Linear H₄³⁺ along a magnetic field of 2.4e10 T

Nuclei of charges 1, 1, 1 and 1 are fixed on the z axis at −0.075, −0.025, 0.025 and 0.075, at distances r₁, r₂, r₃ and r₄ from the electron. In atomic units the nonrelativistic electron has H = ½(p + A)² − 50000 − 1/r₁ − 1/r₂ − 1/r₃ − 1/r₄, with A = 50000(−y, x, 0), so B = 100000, and the lowest Landau level is at 0. In the 3D continuum, enclose E, the lowest level with L_z = −3.

Bounds, including those on constants and percentages, are rounded outwards (lower ones down, upper ones up), as are the least and greatest depths. Gaps and percentages come from the printed numbers.

A share 0.0022 of p²/2 holds the united charge's level n = 4 at −0.5/0.0022, and lowers the Landau level by 200000(1 − √0.9978) ≈ 220, so E ≥ −448.

The Landau level n costs 100000n. Let Vₙ(z) be the attraction's element between levels 0 and n. A unit charge at the origin has V₀ = √50000·[(15 − 18ζ² + 12ζ⁴ − 8ζ⁶)g + 30ζ − 16ζ³ + 8ζ⁵]/48, with ζ = √50000·|z| and g = √π exp(ζ²) erfc ζ. That peaks at (5/16)√(50000π) ≤ 123.9, where (Vₙ/V₀)² = 1/16, 9/640 and 5/1024 for n = 1, 2, 3, and falls as 1/|z| − 0.00004/|z|³. On n ≥ 1, a computed matrix norm gives 1/r ≤ 0.43n√B, so the attraction uses at most 4·0.43/√100000 ≤ 0.0055 of those levels' cost. Completing the square on them puts E between the lowest levels of the 1D wells V₀ (of all the nuclei) and
  W = V₀ + Y/0.9945,  Y = Σ Vₙχₙ over all n ≥ 1.
Freezing z gives χₙ = Vₙ/(100000n), and Schur's test allows the smoothed χₙ = (100000n + ½p_z²)⁻¹Vₙ. The table's Y is summed from unrounded Vₙ.
z | axial attraction | V₀ | V₁ | V₂ | frozen Y | smoothed Y
0 | 107 | 102 | 2.16 | 0.13 | 4.7e-5 | 5.0e-5
0.025 | ∞ | 173 | 31.3 | 15 | 0.011 | 0.0097
0.05 | 101 | 96.6 | 2.12 | 0.13 | 4.5e-5 | 4.9e-5
0.075 | ∞ | 160 | 31.1 | 15 | 0.011 | 0.0096
0.07725 | 480 | 153 | 27.2 | 12 | 0.0083 | 0.0075
0.0795 | 257 | 140 | 19.8 | 7.1 | 0.0042 | 0.0042
0.084 | 144 | 113 | 9.24 | 2.1 | 8.8e-4 | 9.9e-4
0.093 | 84.7 | 78.9 | 2.41 | 0.24 | 5.9e-5 | 6.6e-5
0.12 | 44.8 | 44.3 | 0.236 | 0.0046 | 5.6e-7 | 5.7e-7
0.255 | 16.5 | 16.5 | 0.00652 | 7.2e-6 | 4.2e-10 | 4.3e-10

The nodes of u″ = −q²u, q² = 2(depth + ε), count the levels below ε. Take ε = −101.7 with the frozen W's greatest depth in each step, and ε = −70 with V₀'s least. Start from u′(0) = 0, by symmetry, and carry q and u′/u unrounded.
z | greatest | q | final u′/u | least | q | final u′/u
0 to 0.014 | 124 | 6.68 | −0.626 | 101 | 7.87 | −0.872
0.014 to 0.021 | 159 | 10.7 | −1.44 | 123 | 10.3 | −1.62
0.021 to 0.029 | 174 | 12.0 | −2.63 | 157 | 13.2 | −3.06
0.029 to 0.037 | 159 | 10.7 | −3.62 | 117 | 9.70 | −3.91
0.037 to 0.05 | 119 | 5.88 | −4.27 | 96.6 | 7.29 | −4.85
0.05 to 0.067 | 127 | 7.11 | −5.54 | 96.4 | 7.27 | −6.28
0.067 to 0.077 | 161 | 10.9 | −7.13 | 126 | 10.6 | −7.90
0.077 to 0.086 | 155 | 10.3 | −8.65 | 102 | 8.00 | −9.12
0.086 to 0.1 | 104 | 2.14 | −9.92 | 64.5 | 3.32i | −10.3
0.1 to 0.13 | 64.7 | 8.60i | −10.9 | 38.7 | 7.91i | −12.1
Beyond 0.13 the depths 38.9 and 0 add a node if u′/u < −11.2 and −11.8. With 0 and 1 nodes in z > 0, −101.7 ≤ E ≤ −70.

With fine steps, and χ₁ to χ_N smoothed and used in the trial f(z)(|0⟩ + Σχₙ|n⟩):
N | lower | upper | gap/binding | seconds
0 | −84.7148 | −84.7087 | 0.0072% | 0.9
1 | −84.7148 | −84.7100 | 0.0057% | 0.9
3 | −84.7148 | −84.7102 | 0.0054% | 0.9
Relative gaps use the electron's binding energy at the best upper bound, 84.7102, or about 2310 eV. The adiabatic approximation, which keeps V₀ alone, has its level between −84.7132 and −84.7087. So the fine steps account for a gap of at most 0.0054%, and that approximation misses at most 0.0073% of the binding. The binding energy is overstated 5.3 times by the shared kinetic energy.

The adiabatic state has ⟨V₀⟩ ≈ 105 and √⟨z²⟩ ≈ 0.0808 (uncertified), and rms distance from the axis √(8/100000) ≈ 0.00894.

At spacing R the nuclei repel with (13/3)/R:
R | E from | to | total from | to
0.0125 | −114.952 | −114.945 | 231.714 | 231.722
0.025 | −103.884 | −103.878 | 69.449 | 69.456
0.0375 | −93.512 | −93.506 | 22.043 | 22.050
0.05 | −84.715 | −84.710 | 1.951 | 1.957
0.075 | −71.252 | −71.247 | −13.475 | −13.469
0.1 | −61.661 | −61.657 | −18.328 | −18.323
0.2 | −41.254 | −41.251 | −19.588 | −19.584
These points don't bracket a minimum. A lone H with L_z = −3 has its lowest level between −15.801 and −15.799, so at R = 0.2 the ion lies at least 3.78 below that and distant bare nuclei. The loss of a single nucleus isn't tested.